Order of two Bloch levels at k = (1/2, 1/2, 0) in a base-centred orthorhombic lattice with space group Cmc2₁

A particle in the infinite continuum has H = −∇² + V, with

V = −2.5 C₁ + 3 C₂ − 1.5 C₃
C₁ = cos x sin y sin z
C₂ = cos x sin y cos z
C₃ = sin 2y sin z

The coordinates are the phases bᵢ·r of the conventional cell's reciprocal basis, so ∇² = ∂x² + 0.75∂y² + 1.25∂z², with energies in units of ħ²b₁²/2m. Reciprocal vectors G = (h, j, l) have integer entries with h + j even, and |G|² = h² + 0.75j² + 1.25l².

At Bloch vector k = (1/2, 1/2, 0), sector A is even under (x, y, z) → (−x, −y, z + π). Sector B is odd under (−x, −y, z + π). Bound their lowest levels, E_A and E_B, and Δ = E_B − E_A.

Bounds are rounded outwards (lower ones down, upper ones up), and each term in a sum's upper bound is rounded up. Percentages, and bounds on Δ for this V, come from the printed numbers.

Term by term V ≥ −(2.5×1 + 3×1 + 1.5×1) = −7, and subdividing the cell proves V ≥ v = −4.37.

Sector A has symmetrized waves of kinetic energy 0.4375, 1.6875, 1.6875, …, of which ten are needed.

function | kinetic energy t | mean square
f₁ = cos(x/2 + y/2) | 0.4375 | 1/2
f₂ = sin(x/2 + y/2) sin z | 1.6875 | 1/4
f₃ = sin(x/2 + y/2) cos z | 1.6875 | 1/4
f₄ = sin(x/2 − 3y/2) sin z | 3.1875 | 1/4
f₅ = sin(x/2 − 3y/2) cos z | 3.1875 | 1/4
f₆ = sin(3x/2 − y/2) sin z | 3.6875 | 1/4
f₇ = sin(3x/2 − y/2) cos z | 3.6875 | 1/4
f₈ = sin(3x/2 + 3y/2) sin z | 5.1875 | 1/4
f₉ = sin(3x/2 + 3y/2) cos z | 5.1875 | 1/4
f₁₀ = sin(x/2 + 5y/2) sin z | 6.1875 | 1/4

C₁f₁ = (1/4) f₂ − (1/4) f₄ − (1/4) f₆ + (1/4) f₈
C₂f₁ = (1/4) f₃ − (1/4) f₅ − (1/4) f₇ + (1/4) f₉
C₃f₁ = −(1/2) f₄ + (1/2) f₁₀
Vf₁ = −0.625 f₂ + 0.75 f₃ + 1.375 f₄ − 0.75 f₅ + 0.625 f₆ − 0.75 f₇ − 0.625 f₈ + 0.75 f₉ − 0.75 f₁₀

So f₁ has energy θ = 0.4375, and squared couplings (after normalization) w₂ = 0.625²/2 = 0.1953125, w₃ = 0.75²/2 = 0.28125, w₄ = 1.375²/2 = 0.9453125, w₅ = 0.75²/2 = 0.28125, w₆ = 0.625²/2 = 0.1953125, w₇ = 0.75²/2 = 0.28125, w₈ = 0.625²/2 = 0.1953125, w₉ = 0.75²/2 = 0.28125 and w₁₀ = 0.75²/2 = 0.28125. Orthogonal to f₁, H ≥ t + v ≥ 1.6875 − 4.37 = −2.6825. By the Schur complement, any E below −2.6825 with Σ w/(t + v − E) ≤ θ − E is a lower bound. At E = −2.9 the sum is 0.4765625/0.2175 + 1.2265625/1.7175 + 0.4765625/2.2175 + 0.4765625/3.7175 + 0.28125/4.7175 ≤ 2.192 + 0.715 + 0.215 + 0.129 + 0.060 = 3.311, and θ − E = 3.3375, so E_A ≥ −2.9. Temple's inequality gives nothing from f₁, since −2.6825, the bound on the sector's second level, doesn't exceed θ. V averages 0 in f₄, so f₁ + u f₄ has energy (0.4375 + 1.375 u + 1.59375 u²)/(1 + 0.5 u²), and u = −0.45 gives E_A ≤ 0.13.

Sector B starts at t = 0.4375, 1.6875, 1.6875, …, of which ten are needed.

function | t | mean square
g₁ = sin(x/2 + y/2) | 0.4375 | 1/2
g₂ = cos(x/2 + y/2) cos z | 1.6875 | 1/4
g₃ = cos(x/2 + y/2) sin z | 1.6875 | 1/4
g₄ = cos(x/2 − 3y/2) cos z | 3.1875 | 1/4
g₅ = cos(x/2 − 3y/2) sin z | 3.1875 | 1/4
g₆ = cos(3x/2 − y/2) cos z | 3.6875 | 1/4
g₇ = cos(3x/2 − y/2) sin z | 3.6875 | 1/4
g₈ = cos(3x/2 + 3y/2) cos z | 5.1875 | 1/4
g₉ = cos(3x/2 + 3y/2) sin z | 5.1875 | 1/4
g₁₀ = cos(x/2 + 5y/2) sin z | 6.1875 | 1/4

C₁g₁ = (1/4) g₃ − (1/4) g₅ + (1/4) g₇ − (1/4) g₉
C₂g₁ = (1/4) g₂ − (1/4) g₄ + (1/4) g₆ − (1/4) g₈
C₃g₁ = (1/2) g₅ − (1/2) g₁₀
Vg₁ = 0.75 g₂ − 0.625 g₃ − 0.75 g₄ − 0.125 g₅ + 0.75 g₆ − 0.625 g₇ − 0.75 g₈ + 0.625 g₉ + 0.75 g₁₀

Here θ = 0.4375, and w₂ = 0.75²/2 = 0.28125, w₃ = 0.625²/2 = 0.1953125, w₄ = 0.75²/2 = 0.28125, w₅ = 0.125²/2 = 0.0078125, w₆ = 0.75²/2 = 0.28125, w₇ = 0.625²/2 = 0.1953125, w₈ = 0.75²/2 = 0.28125, w₉ = 0.625²/2 = 0.1953125 and w₁₀ = 0.75²/2 = 0.28125. E must stay below 1.6875 − 4.37 = −2.6825. At E = −2.86 the sum is 0.4765625/0.1775 + 0.2890625/1.6775 + 0.4765625/2.1775 + 0.4765625/3.6775 + 0.28125/4.6775 ≤ 2.685 + 0.173 + 0.219 + 0.130 + 0.061 = 3.268, and θ − E = 3.2975, so E_B ≥ −2.86. Temple fails, as −2.6825 ≤ θ. V averages 0 in g₂, so g₁ + u g₂ has energy (0.4375 + 0.75 u + 0.84375 u²)/(1 + 0.5 u²), and u = −0.52 gives E_B ≤ 0.25.

So far −2.99 ≤ Δ ≤ 3.15, which leaves the order open. Now let P project on a sector's n functions of least kinetic energy, listed above or not. Ritz's upper bound ignores the rest. Schur's lower bound keeps the couplings to them, but lowers V to −4.37 among them. Aronszajn's lowers W = V + 4.37 ≥ 0 to WP(PWP)⁻¹PW, and also bounds the second level, which Temple's inequality needs.

sector | n | Ritz (upper) | Schur | Aronszajn | Temple | (upper − best lower)/splitting | time
A | 1 | 0.44 | −2.90 | −2.73 | no bound | 3631% | 4 ms
A | 3 | 0.14 | −2.52 | −2.44 | no bound | 2955% | 6 ms
A | 7 | −0.26 | −1.42 | −1.21 | no bound | 1088% | 7 ms
A | 17 | −0.54 | −0.69 | −0.67 | −0.97 | 149% | 7 ms
A | 38 | −0.606 | −0.626 | −0.624 | −0.711 | 21% | 8 ms
A | 87 | −0.61953 | −0.62001 | −0.61998 | −0.62448 | 0.52% | 22 ms
A | 192 | −0.6199128 | −0.6199162 | −0.6199161 | −0.6199742 | 0.0038% | 85 ms
A | 307 | −0.61991572 | −0.61991578 | −0.61991578 | −0.61991699 | 6.9×10⁻⁵% | 0.2 s
B | 1 | 0.44 | −2.86 | −2.73 | no bound | 3631% | 5 ms
B | 3 | 0.14 | −2.81 | −2.46 | no bound | 2978% | 5 ms
B | 7 | −0.12 | −1.42 | −1.20 | no bound | 1237% | 6 ms
B | 17 | −0.42 | −0.65 | −0.61 | −1.22 | 218% | 7 ms
B | 38 | −0.521 | −0.538 | −0.536 | −0.645 | 17% | 9 ms
B | 87 | −0.53213 | −0.53270 | −0.53268 | −0.54043 | 0.63% | 26 ms
B | 192 | −0.5326003 | −0.5326038 | −0.5326037 | −0.5326909 | 0.0039% | 93 ms
B | 307 | −0.53260335 | −0.53260340 | −0.53260340 | −0.53260483 | 5.7×10⁻⁵% | 0.3 s

Hence 0.08731232 ≤ Δ ≤ 0.08731243, and A is lower. Among all the levels at this k (uncertified), E_A is band 1 and E_B is band 2.

First-order perturbation theory gives Δ = 0, missing the splitting. Second order gives 0.4375 − 0.4765625/1.25 − 1.2265625/2.75 − 0.4765625/3.25 − 0.4765625/4.75 − 0.28125/5.75 ≈ −0.6856 for A, which is provably too low, by about 75% of |Δ|. For B it gives 0.4375 − 0.4765625/1.25 − 0.2890625/2.75 − 0.4765625/3.25 − 0.4765625/4.75 − 0.28125/5.75 ≈ −0.3447, which is provably too high, by about 215% of |Δ|.

By Hellmann–Feynman, ⟨C⟩ is a level's slope in that term's amplitude. Every term has mean 0 in f₁ and g₁. The means in the converged states are uncertified, and the last column is proved.

term | mean in state A | in state B | Δ without the term
C₁ | 0.30 | 0.30 | [−0.000001, 0.000001]
C₂ | −0.29 | −0.32 | [0.164, 0.165]
C₃ | 0.22 | 0.18 | [−0.000001, 0.000001]